Gap of a frustration-free condensate with 3 modes

N bosons with annihilators a, b, c have the Hamiltonian H/N, where H = 2B₁†B₁ + B₂†B₂ + 2B₃†B₃ + 3B₄†B₄ + 2B₅†B₅ + 2B₆†B₆ and
B₁ = 2a² − ac
B₂ = 4a² − c²
B₃ = 2ab − bc
B₄ = ac − 2b²
B₅ = 2ac − c²
B₆ = 2bc − c²
Bound the least nonzero level Δ as N → ∞.

All bounds are rounded outwards (lower ones down, upper ones up). The percentage width comes from the printed bounds.

H is a sum of positive terms hᵢⱼ, one for each pair of particles. On monomials in the creation operators it acts by differentiation, and is an integer matrix. Two particles: H = [[48,0,−4,0,0,−8], [0,8,0,0,−4,0], [−8,0,13,−12,0,−8], [0,0,−6,24,0,0], [0,−4,0,0,10,−8], [−8,0,−4,0,−4,10]] on a²,ab,ac,b²,bc,c². So a pair term has norm at most 50.228.

Upper bounds. A condensate φ on which every B vanishes has zero energy. Move one boson to an eigenvector of the weighted sum of ∇B∇Bᵀ/|φ|². That state is an eigenstate of H/N up to an error of order 1/√N, so each nonzero eigenvalue x is at least Δ. For example, by amplitudes a:b:c,
1:1:2 has [[124,−24,−50], [−24,80,−28], [−50,−28,39]]/6, x(6x² − 243x + 2336) = 0, so Δ ≤ 15.6971.

Lower bounds. H² sums products of pair terms that coincide (≥ 0), share one particle (T) or are disjoint (R ≥ 0). If T + tR ≥ κH for n particles and some fixed t, averaging over the n-subsets of N particles gives T + tR(n − 3)/(N − 3) ≥ κH(N − 2)/(n − 2). For large N the left side is at most H², so Δ ≥ κ/(n − 2). For n = 3, κ is the least generalized eigenvalue away from the zero mode. On the class of connected states on which H acts:
a³,a²b,a²c,ab²,abc,ac²,b³,b²c,bc²,c³: H = [[144,0,−8,0,0,−8,0,0,0,0], [0,64,0,0,−8,0,0,0,−8,0], [−24,0,74,−12,0,−16,0,0,0,−24], [0,0,−12,40,0,0,0,−8,0,0], [0,−16,0,0,31,−8,−36,0,−16,0], [−24,0,−16,0,−4,36,0,−12,0,−24], [0,0,0,0,−6,0,72,0,0,0], [0,0,0,−8,0,−12,0,44,−8,0], [0,−8,0,0,−8,0,0,−8,30,−24], [0,0,−8,0,0,−8,0,0,−8,30]], T = [[13920,0,−1192,48,0,−880,0,96,0,384], [0,1728,0,0,−412,32,144,0,−192,192], [−3576,0,3250,−924,32,−832,0,240,128,−816], [144,0,−924,1000,0,240,0,−528,32,288], [0,−824,64,0,932,−376,−2376,160,−584,480], [−2640,32,−832,240,−188,1274,144,−516,288,−840], [0,48,0,0,−396,48,3456,0,48,0], [288,0,240,−528,80,−516,0,1264,−432,336], [0,−192,128,32,−292,288,144,−432,824,−960], [384,64,−272,96,80,−280,0,112,−320,792]], κ = 7.963
So Δ ≥ 7.96.

Lower bounds on Δ as n grows. Knabe's version uses only the n-particle gap ε and the pair term's norm, and the other columns are κ/(n − 2):
n | largest matrix | gap ε of H ≥ | Knabe (ε − 50.228)/(n − 2) | t = 0 | t = 1 | t = 100 | seconds
3 | 10 | 19.14 | none | 7.96 | 7.96 | 7.96 | 0.02
4 | 15 | 36.79 | none | 9.30 | 11.2 | 15.55 | 0.03
5 | 21 | 55.29 | 1.68 | 9.97 | 12.6 | 15.634 | 0.03
7 | 36 | 88.71 | 7.6964 | 10.5 | 13.8 | 15.667 | 0.03
10 | 66 | 136.4 | 10.7715 | 10.9 | 14.5 | 15.680 | 0.04
15 | 136 | 215.2 | 12.6 | 11.0 | 14.96 | 15.6874 | 0.09
25 | 351 | 372.4 | 14.0 | 11.1 | 15.27 | 15.6918 | 0.6

So 15.6918 ≤ Δ ≤ 15.6971, a width of 0.034% of the upper bound. A worst state (uncertified) at n = 25, t = 100 has mean composition 16:19:65%, against 17:17:67% (100% in all before rounding) for the best condensate above.